Casimir bounds for Mn₆Cu as a three-bladed propeller of triangles

Site 1 is Cu²⁺ (s = 1/2); sites 2…7 are Mn²⁺ (s = 5/2). H = Σ J Sᵢ·Sⱼ over 9 bonds (model values, cm⁻¹):
J = 10 on 1–2, 1–3, 1–4, 1–5, 1–6, 1–7
J = 2 on 2–3, 4–5, 6–7
Bound E₀, the lowest of its 93,312 energies, by splitting H into solvable pieces.

Bounds are rounded outwards (lower ones down, upper ones up). Gaps, the slack and its shares come from the printed numbers.

If H is a sum of pieces, E₀ is at least the sum of their lowest eigenvalues. S(A) sums the spins on the sites A, so S(A)² = Σ s(s+1) + 2Σ Sᵢ·Sⱼ. Two such spins of sizes a and b, coupled to c (written a ⊗ b → c), have S(A)·S(B) = [c(c+1) − a(a+1) − b(b+1)]/2. Images are under the 48 symmetries generated by (6 7), (4 5), (4 6)(5 7), (2 3) and (2 4)(3 5).

Minimizing each bond, E₀ ≥ −6×10×(1/2)×(5/2 + 1) − 3×2×(5/2)×(5/2 + 1) = −157.5. That would need S₁·S(2…7) = −6×1.75 = −10.5, below its minimum −8.

A star is a site with some of its neighbours. A linear program shares the couplings among stars:
  9 S₁·S(2…7) ≥ −9×(1/2)×(15 + 1) = −72
  S₂·S(1,3) ≥ −(5/2)×(3 + 1) = −10; likewise S₃·S(1,2), S₄·S(1,5), S₅·S(1,4), S₆·S(1,7) and S₇·S(1,6)
Pairs in several pieces get their full J: 9 + 1 = 10 on 1–2; 2×1 = 2 on 2–3 (and pairs equivalent by symmetry). So E₀ ≥ −72 − 6×10 = −132. No weights do better: ⟨Sᵢ·Sⱼ⟩ = −4/3 on 1–2, 1–3, 1–4, 1–5, 1–6, 1–7; −26/3 on 2–3, 4–5, 6–7 obeys all such inequalities at this energy. But it makes S(1,2,3)² = 18.25 + 2×(−2×4/3 − 26/3) = −53/12, below its minimum 0.75.

Adding triangles:
  8 S₁·S(2…7) ≥ −8×(1/2)×(15 + 1) = −64
  S(1,2,3)² ≥ (1/2)×(3/2) = 0.75; likewise S(1,4,5)² and S(1,6,7)²
Pairs in several pieces get their full J: 8 + 2 = 10 on 1–2 (and pairs equivalent by symmetry). Subtract the squares' s(s+1) terms, 3×0.75 + 6×8.75 = 54.75. So E₀ ≥ −64 + 3×0.75 − 54.75 = −116.5.

S(A)², S(B)² and S(A)·S(B) commute, so mixed pieces are solvable too, bonded or not:
  10 S₁·S(2…7) + 0.375 S(2…7)² is least at 1/2 ⊗ 6 → 11/2: 10×(−3.5) + 0.375×42 = −19.25
  −0.75 S(2,3)·S(4,5) + 0.3125 S(2,3)² + 0.3125 S(4,5)² is least at 5 ⊗ 5 → 10: −0.75×25 + 0.3125×30 + 0.3125×30 = 0 [3 images]
Pairs in several pieces get their full J: 0.75 + 2×0.625 = 2 on 2–3; 0.75 − 0.75 = 0 on 2–4 (and pairs equivalent by symmetry). Subtract the squares' s(s+1) terms, 6×8.75 = 52.5. So E₀ ≥ −19.25 − 52.5 = −71.75.

Any state's mean energy bounds E₀ from above. A collinear state with 2, 4, 6 down frustrates 1–3, 1–5, 1–7 and gives −6×12.5 + 3×12.5 = −37.5. In a coupled state Sᵢ acts as gᵢS(A) (projection theorem), with g = 1 at first. Joining A to B adds the energy K times the product S(A)·S(B), where K = Σ J gᵢgⱼ over the bonds between them:
  S₂ with S₃, 5/2 ⊗ 5/2 → 2: product (6 − 8.75 − 8.75)/2 = −5.75, K = 2, energy −11.5; g scales by 1/2 and 1/2.
  S₄ with S₅, 5/2 ⊗ 5/2 → 2: product (6 − 8.75 − 8.75)/2 = −5.75, K = 2, energy −11.5; g scales by 1/2 and 1/2.
  S₆ with S₇, 5/2 ⊗ 5/2 → 2: product (6 − 8.75 − 8.75)/2 = −5.75, K = 2, energy −11.5; g scales by 1/2 and 1/2.
  S(2,3) with S(6,7), 2 ⊗ 2 → 4: product (20 − 6 − 6)/2 = 4, K = 0, energy 0; g scales by 1/2 and 1/2.
  S(2,3,6,7) with S(4,5), 4 ⊗ 2 → 6: product (42 − 20 − 6)/2 = 8, K = 0, energy 0; g scales by (20 + 8)/42 = 2/3 and 1/3.
  S₁ with S(2…7), 1/2 ⊗ 6 → 11/2: product (35.75 − 0.75 − 42)/2 = −3.5, K = 6×10×(1/6) = 10, energy −35.
So E₀ ≤ −3×11.5 − 35 = −69.5, with S = 11/2.

method | certified E₀ | relative gap to −69.500
9 bonds | ≥ −157.500 | 127%
+ 63 stars | ≥ −132.000 | 90%
+ 3 triangles | ≥ −116.500 | 68%
4 pieces as above | ≥ −71.750 | 3.2%
SDP, ⟨O†O⟩ ≥ 0 for O linear in the spins (3 moments, <0.1 s) | ≥ −108.751 | 56%
SDP, O quadratic (17 moments, <0.1 s) | ≥ −71.111 | 2.3%
collinear | ≤ −37.500 | 46%
coupled | ≤ −69.500 | 0
diagonalization (blocks ≤ 1190, 2 s) | −69.5001 to −69.4999 | <0.001%

Uncertified ⟨Sᵢ·Sⱼ⟩, averaged over images, in the ground state (coupled state in brackets): −0.58 (−0.58) on 1–2, −5.75 (−5.75) on 2–3. The last split's slack, −69.5 + 71.75 = 2.25, divides among its pieces by how far their means in that state (from unrounded correlations) exceed their minima:
piece | mean | minimum | share with images
−0.75 S(2,3)·S(4,5) + 0.3125 S(2,3)² + 0.3125 S(4,5)² | 0.75 | 0 | 100%
10 S₁·S(2…7) + 0.375 S(2…7)² | −19.25 | −19.25 | 0%

Diagonalization finds S = 11/2 for the ground state. It puts other total spins, led by 9/2 and 13/2, above −68.501, so at least 0.999 cm⁻¹ higher.